Five particles on a line with contact forces, of masses 1, 1, 1, 3 and ∞

In the 1D continuum (ħ = 1), five particles with masses 1, 1, 1, 3 and ∞ have
H = p₁²/2 + p₂²/2 + p₃²/2 + p₄²/6 − 2δ(x₁₄) + δ(x₁₅) − 2δ(x₂₄) + δ(x₂₅) − 2δ(x₃₄) + δ(x₃₅) − 2δ(x₄₅).
E is the bottom of the spectrum, with particle 5 fixed, with no exchange symmetry imposed. Here xᵢⱼ = xᵢ − xⱼ.

Final and intermediate bounds are rounded outwards (lower ones down, upper ones up). Percentage gaps come from the printed bounds.

1. Pairs. If the momentum k is conjugate to a separation x, the lowest level of ak² − gδ(x) is −g²/(4a). A sum of such terms is at least the sum of their minima, and repulsions can be dropped. If each particle splits its kinetic energy equally among its attractive pairs, they get a = 13/24, 13/24, 13/24, 1/24, and E ≥ −(3·4/(13/24) + 4/(1/24))/4 = −384/13 ≥ −29.539.

2. Local energy. The kinks of ψ = exp(−(1/2)(3|x₁₄| − 2|x₁₅| + 3|x₂₄| − 2|x₂₅| + 3|x₃₄| − 2|x₃₅| + 12|x₄₅|)) cancel every δ. With the particles in a given order, ψ decays along each gap at a rate that sums the coefficients across it. Let Q = Σ (change of rate at a particle)²/(its mass). With rates in units of 1/2, Hψ/ψ = −(1/8)Q. Up to symmetry the orders are
12345: rates 1, 2, 3, 6; Q = 1² + 1² + 1² + 3²/3 = 6
12354: rates 1, 2, 3, 21; Q = 1² + 1² + 1² + 21²/3 = 150
12435: rates 1, 2, 11, 6; Q = 1² + 1² + 9²/3 + 5² = 54
12453: rates 1, 2, 11, 1; Q = 1² + 1² + 9²/3 + 1² = 30
12534: rates 1, 2, 16, 21; Q = 1² + 1² + 5² + 21²/3 = 174
12543: rates 1, 2, 16, 1; Q = 1² + 1² + 15²/3 + 1² = 78
14235: rates 1, 16, 11, 6; Q = 1² + 15²/3 + 5² + 5² = 126
14253: rates 1, 16, 11, 1; Q = 1² + 15²/3 + 5² + 1² = 102
15234: rates 1, 11, 16, 21; Q = 1² + 5² + 5² + 21²/3 = 198
41235: rates 21, 16, 11, 6; Q = 21²/3 + 5² + 5² + 5² = 222
By Barta's inequality the worst order, 41235, gives E ≥ −(1/8)·222 = −27.75.

3. The same ψ as a trial state. An order's weight is its relative multiplicity (1 unless marked) over the product of its rates:
Σ weights = 1/36 + 1/126 + 1/132 + 1/22 + 1/672 + 1/32 + 1/1056 + 1/176 + 1/3696 + 1/22176 = 89/693 ≤ 0.12843,
Σ weights·Q = 6/36 + 150/126 + 54/132 + 30/22 + 174/672 + 78/32 + 126/1056 + 102/176 + 198/3696 + 222/22176 = 1522/231 ≥ 6.5887,
so E ≤ −(1/8)·6.5887/0.12843 ≤ −6.412.

Result: −27.75 ≤ E ≤ −6.412. Relative to the trial state's total binding, 6.412, the gaps are 361% (equal shares) and 333% (local energy). Orders equivalent to 41235 hold 0.035% of ψ², and those equivalent to 12453, with the largest weight, hold 35.4%.

The same argument bounds each pair of fragments. Their largest Q (0 for one without attraction) add up to one of these values, each shown for one split:
2345 and 1: 18²/3 + 5² + 5² = 158
1235 and 4: 0
1234 and 5: 3² + 3² + 3² + 9²/3 = 54
345 and 12: 15²/3 + 5² = 100
235 and 14: 3² + 3²/3 = 12
234 and 15: 3² + 3² + 6²/3 = 30
123 and 45: 12²/3 = 48
So the break-up threshold is at least −(1/8)·158 = −19.75, which is too low for −6.412 to prove binding.

Second case. Five particles with masses 1, 1, 1, 3 and ∞ have
H = p₁²/2 + p₂²/2 + p₃²/2 + p₄²/6 − 4δ(x₁₂) − 4δ(x₁₃) − 2δ(x₁₄) − δ(x₁₅) − 4δ(x₂₃) − 2δ(x₂₄) − δ(x₂₅) − 2δ(x₃₄) − δ(x₃₅) − δ(x₄₅).

1. Pairs. If each particle splits its kinetic energy equally among its pairs, they get a = 1/4, 1/4, 1/6, 1/8, 1/4, 1/6, 1/8, 1/6, 1/8, 1/24, and E ≥ −(3·16/(1/4) + 3·4/(1/6) + 3/(1/8) + 1/(1/24))/4 = −78.

2. Local energy. The kinks of ψ = exp(−(1/2)(4|x₁₂| + 4|x₁₃| + 3|x₁₄| + 2|x₁₅| + 4|x₂₃| + 3|x₂₄| + 2|x₂₅| + 3|x₃₄| + 2|x₃₅| + 6|x₄₅|)) cancel every δ. With rates in units of 1/2, Hψ/ψ = −(1/8)Q. Up to symmetry the orders are
12345: rates 13, 18, 15, 12; Q = 13² + 5² + 3² + 3²/3 = 206
12354: rates 13, 18, 15, 15; Q = 13² + 5² + 3² + 15²/3 = 278
12435: rates 13, 18, 21, 12; Q = 13² + 5² + 3²/3 + 9² = 278
12453: rates 13, 18, 21, 13; Q = 13² + 5² + 3²/3 + 13² = 366
12534: rates 13, 18, 22, 15; Q = 13² + 5² + 7² + 15²/3 = 318
12543: rates 13, 18, 22, 13; Q = 13² + 5² + 9²/3 + 13² = 390
14235: rates 13, 22, 21, 12; Q = 13² + 9²/3 + 1² + 9² = 278
14253: rates 13, 22, 21, 13; Q = 13² + 9²/3 + 1² + 13² = 366
15234: rates 13, 21, 22, 15; Q = 13² + 1² + 7² + 15²/3 = 294
41235: rates 15, 22, 21, 12; Q = 15²/3 + 7² + 1² + 9² = 206
By Barta's inequality the worst order, 12543, gives E ≥ −(1/8)·390 = −48.75.

3. The same ψ as a trial state.
Σ weights = 1/42120 + 1/52650 + 1/58968 + 1/63882 + 1/77220 + 1/66924 + 1/72072 + 1/78078 + 1/90090 + 1/83160 ≤ 0.00015305,
Σ weights·Q = 206/42120 + 278/52650 + 278/58968 + 366/63882 + 318/77220 + 390/66924 + 278/72072 + 366/78078 + 294/90090 + 206/83160 ≥ 0.044845,
so E ≤ −(1/8)·0.044845/0.00015305 ≤ −36.62.

Result: −48.75 ≤ E ≤ −36.62. Relative to the trial state's total binding, 36.62, the gaps are 113% (equal shares) and 33.1% (local energy). Orders equivalent to 12543 hold 9.8% of ψ², and those equivalent to 12345, with the largest weight, hold 15.5%.

The same argument bounds each pair of fragments. Their largest Q add up to one of these values, each shown for one split:
2345 and 1: 9² + 6²/3 + 9² = 174
1235 and 4: 10² + 2² + 10² = 204
1234 and 5: 11² + 3² + 3²/3 + 11² = 254
345 and 12: 5² + 9²/3 + 4² + 4² = 84
234 and 15: 7² + 7² + 2² = 102
123 and 45: 8² + 8² + 6²/3 = 140
So the break-up threshold is at least −(1/8)·254 = −31.75, and the cluster is bound by at least 4.87.